Extended Bose–Hubbard model on the square bilayer at filling 1

Each site of the infinite square bilayer (one layer directly above the other) holds any number of bosons, n = b†b. A site has 4 in-plane bonds and 1 interlayer bond.
H = −Σ_in-plane K_ij − ½ Σ_interlayer K_ij + 4 Σ_in-plane n_i n_j + 2 Σ_interlayer n_i n_j + Σ u_i, with K_ij = b_i†b_j + h.c. and u = 6n(n − 1).
Bound e, the lowest energy per site at mean density ⟨n⟩ = 1.

Bounds and percentage ranges are rounded outwards (lower ends down, upper ends up). Gaps and other percentages come from the printed numbers.

Anderson's bound writes H as a sum of overlapping cluster Hamiltonians h, each at least its lowest level. A chemical potential handles the density: replacing u by v = u − 10.1n shifts e by −10.1. Each h conserves N = Σ n, so small N can be diagonalized (levels at or near the minimum are rounded down, to certified floors). For the tail of large N, h is bounded by a sum of one-site floors, since ±K_ij ≤ n_i + n_j, and n_i n_j ≥ 0.
An in-plane bond has h = −K₁₂ + 4n₁n₂ + (2/9)(v₁ + v₂). On |1, 1⟩, |2, 0⟩ (symmetrized) it is [−22/45, −2; −2, −82/45]. For N = 0…6 the lowest levels are 0, −3.244, −3.2638, −0.164, 5.83, 14.444, 25.618. For whole n the floor is (4/3)n² − (206/45)n ≥ 5n − 764/45 on each end, so h ≥ 5N − 1528/45, which is at least 1.0444 from N = 7 on.
An interlayer bond has 1/2 times the h of an in-plane bond.
So e ≥ 10.1 + 2 × (−3.2638) + 1/2 × (−1.6319) ≥ 2.756.

Trial states bound e from above. The best Gutzwiller product of one-site states that was found has n = 2 on 2 of 4 sites, and n = 0 on 2 of 4 sites. On-site energy 6, neighbours' interaction 0 and hopping 0 give, allowing 0.001 for rounding errors, e ≤ 6.001. Products of clusters of 2 sites, holding 1/4 of the in-plane bonds, give 5.950. Those of 4 sites, holding 1/2 of the in-plane bonds, give 5.897.

In the table, a cluster's bonds first have equal weights within a class, each with its share of its ends. Then each u, n, K_ij and n_i n_j gets its own weight. The chemical potential is optimized for every entry. Sectors up to the listed N are certified one by one, on symmetric states, which hold the lowest level by Perron–Frobenius. A star is all the bonds at one site. Gaps from the reweighted bounds to 5.897 are relative to T = 0.214, the size of the hopping energy in the cluster product.
clusters | sites | N ≤ | states in the largest sector | e ≥ (equal) | e ≥ (reweighted) | gap | seconds
bonds | 2, 2 | 24 | 13 | 2.756 | 2.756 | 1468% | 0.3
4-rings | 4, 4 | 14 | 176 | 4.711 | 4.853 | 488% | 0.6
stars | 6 | 33 | 30780 | 5.460 | 5.527 | 173% | 40

Once averaged over the lattice's symmetries, a state has the same ⟨n⟩, ⟨u⟩ and ⟨K⟩ throughout each class, and reweighting exploits that. The optimum of the equally weighted stars has these uncertified averages:
part | averages | its best share of the class's u or K
α: 1 site of degree 5 | ⟨n⟩ = 1.93, ⟨u⟩ = 11.96 | 0.45
β: 4 sites of degree 1 | ⟨n⟩ = 0.08, ⟨u⟩ = 0.02 | 0.48
γ: 1 site of degree 1 | ⟨n⟩ = 0.05, ⟨u⟩ = 0.01 | 0.07
4 in-plane bonds α–β | ⟨K⟩ = 0.68 | 1.00
1 interlayer bond α–γ | ⟨K⟩ = 0.46 | 1.00
After reweighting, ⟨u⟩ = 5.85 on sites, ⟨K⟩ = 0.55 on in-plane bonds and ⟨K⟩ = 0.38 on interlayer bonds. Leaving the weights of n or of u unoptimized gives 5.516 or 5.518. With all weights free, also making equivalent sites agree on every P(n) up to n = 4 gives 5.597. At the reweighted optimum (5.527) the 6-site cluster has N = 2, 3 and 10 with weights 0.40, 0.12 and 0.48, and P(n) ≈ 0.461, 0.105, 0.407, 0.027, <0.001, … on a site of degree 5, against 0.495, 0.011, 0.494, <0.001, … in the cluster product. Thus 5.597 ≤ e ≤ 5.897, and the Gutzwiller bound is too high by 48% to 189% of T.

With the hopping scaled by s, using reweighted 4-rings:
s | e ≥ | Gutzwiller e ≤ | its largest |⟨b⟩|
1/4 | 5.955 | 6.001 | 0
1/2 | 5.798 | 6.001 | <0.01
3/4 | 5.451 | 6.001 | <0.01
5/4 | 4.053 | 5.901 | 0.86
3/2 | 3.140 | 5.513 | 1.06
2 | 1.156 | 4.125 | 1.09
As e is concave in s, the true hopping energy at s = 1 is at least (1.156 − 5.897)/1 = −4.741 and at most (5.897 − 5.955)/0.75 < −0.077.